Counting the bound states of a Hulthén potential with exponential terms

(a) A particle in three dimensions has H = −∇² + V with V = −2/(e^r − 1) − 2e^(−2r) (ħ²/2m = 1). How many levels E₀ < E₁ < … lie below the continuum among s states? Also enclose the highest of them.
(b) As in (a), with V = −6/(e^r − 1) − 2e^(−2r).

Bounds are rounded outwards (lower ones down, upper ones up). Gaps and percentages come from the rounded numbers as printed.

(a) All levels below are those among s states. On u = rψ, with u(0) = 0, H acts as −u″ + Vu. Put z = 1 − e^(−r) ∈ (0, 1), so that z′ = 1 − z and V = −2/z + 4z − 2z². The continuum starts at 0, which is also the min–max value of any level that doesn't exist.

The Hulthén potential V₀ = −3/z has levels eₙ = −(3 + (n + 1)²)²/(2n + 2)² while (n + 1)² < 3, and a continuum from −3. Since
  z(V − V₀ − 3) = 1 − 3z + 4z² − 2z³ = (1 − z)[(z − 1)² + z²] ≥ 0
min–max gives E₁ ≥ −3 + 3 = 0. So there is at most one level among s states.

The state u = z e^(−ar) has ⟨zⁿ⁺¹⟩/⟨zⁿ⟩ = (n + 3)/(2a + n + 3), and kinetic energy a(a + 1). So ⟨H⟩ = a(a + 1) − 2(a + 1) + 12/(2a + 3) − 12/((a + 2)(2a + 3)), which has a minimum near a = 0.703, and a = 2/3 gives E₀ ≤ 10/9 − 10/3 + 36/13 − 27/26 = −115/234 < −0.4914. That is below 0, so the count among s states is exactly one.

For real W(r), integrating ‖u′ + Wu‖² by parts gives H = A†A + U, with A = d/dr + W and U = V + W′ − W² (it is enough to treat u that vanish near r = 0). As A†A ≥ 0, E₀ ≥ inf U, and a number lies under U if the difference can be written with no negative term. With W = a/z + b, U = −(a² + a)/z² + (−2ab + a − 2)/z − b² + 4z − 2z², and inf U is largest near a = −1.00 and b = 1.75. For W = 7/4 − 1/z,
  W′ = 1/z² − 1/z and W² = 1/z² − 7/(2z) + 49/16
  U = 1/(2z) − 49/16 + 4z − 2z²
  z(U + 9/16) = 1/2 − 5z/2 + 4z² − 2z³ = 2(1 − z)(z − 1/2)² ≥ 0
so E₀ ≥ −9/16 = −0.5625.

So −0.5625 ≤ E₀ ≤ −0.4914, a gap of 14% of its binding energy. Numerically (uncertified) E₀ ≈ −0.49360. On the same scale the lower bound misses it by 14%, and the upper by 0.45%.

(b) Put z = 1 − e^(−r) ∈ (0, 1), so that z′ = 1 − z and V = −6/z + 4 + 4z − 2z².

The Hulthén potential V₀ = −9/z has levels eₙ = −(9 + (n + 1)²)²/(2n + 2)² while (n + 1)² < 9, and a continuum from −9. Since
  z(V − V₀ − 9) = 3 − 5z + 4z² − 2z³ = (1 − z)[2(z − 1/2)² + 5/2] ≥ 0
min–max gives E₂ ≥ −9 + 9 = 0. So there are at most two levels among s states.

Take φ = z e^(−r/2) and the orthogonal χ = (z − 3/4)φ. Matrix elements are taken as (g, Hh) = ∫(g′h′ + Vgh). Averaging over the normalized φ², ⟨zⁿ⁺¹⟩/⟨zⁿ⟩ = (n + 3)/(n + 4), so ⟨1/z²⟩ = 3, ⟨1/z⟩ = 3/2, ⟨z⟩ = 3/4, ⟨z²⟩ = 3/5, ⟨z³⟩ = 1/2 and ⟨z⁴⟩ = 3/7. Then
  (φ, Hφ) = ⟨1/z² − 9/z + 25/4 + 4z − 2z²⟩ = 3 − 27/2 + 25/4 + 3 − 6/5 = −49/20
  (φ, Hχ) = ⟨−3/(4z²) + 35/(4z) − 259/16 + 19z/4 + 11z²/2 − 2z³⟩ = −9/4 + 105/8 − 259/16 + 57/16 + 33/10 − 1 = 11/20
  (χ, Hχ) = ⟨9/(16z²) − 129/(16z) + 1585/64 − 203z/8 + 25z²/8 + 7z³ − 2z⁴⟩ = 27/16 − 387/32 + 1585/64 − 609/32 + 15/8 + 7/2 − 6/7 = −69/448
  ‖χ‖² = ⟨9/16 − 3z/2 + z²⟩ = 9/16 − 9/8 + 3/5 = 3/80
The Ritz values solve (E + 49/20)(E + 115/28) = 121/15, so E₀ ≤ −459/140 − √((29/35)² + 121/15) < −6.2371 and E₁ ≤ −459/140 + √((29/35)² + 121/15) < −0.3199. That is below 0, so the count among s states is exactly two.

The Hulthén potential V₀ = −13/(2z) has levels eₙ = −(13/2 + (n + 1)²)²/(2n + 2)² while (n + 1)² < 13/2, and a continuum from −13/2. Since
  z(V − V₀ − 13/2) = 1/2 − 5z/2 + 4z² − 2z³ = 2(1 − z)(z − 1/2)² ≥ 0
min–max gives E₁ ≥ −441/64 + 13/2 = −25/64.

So −0.3907 ≤ E₁ ≤ −0.3199, a gap of 22% of its binding energy. Numerically (uncertified) E₁ ≈ −0.32807. On the same scale the lower bound misses it by 19%, and the upper by 2.5%.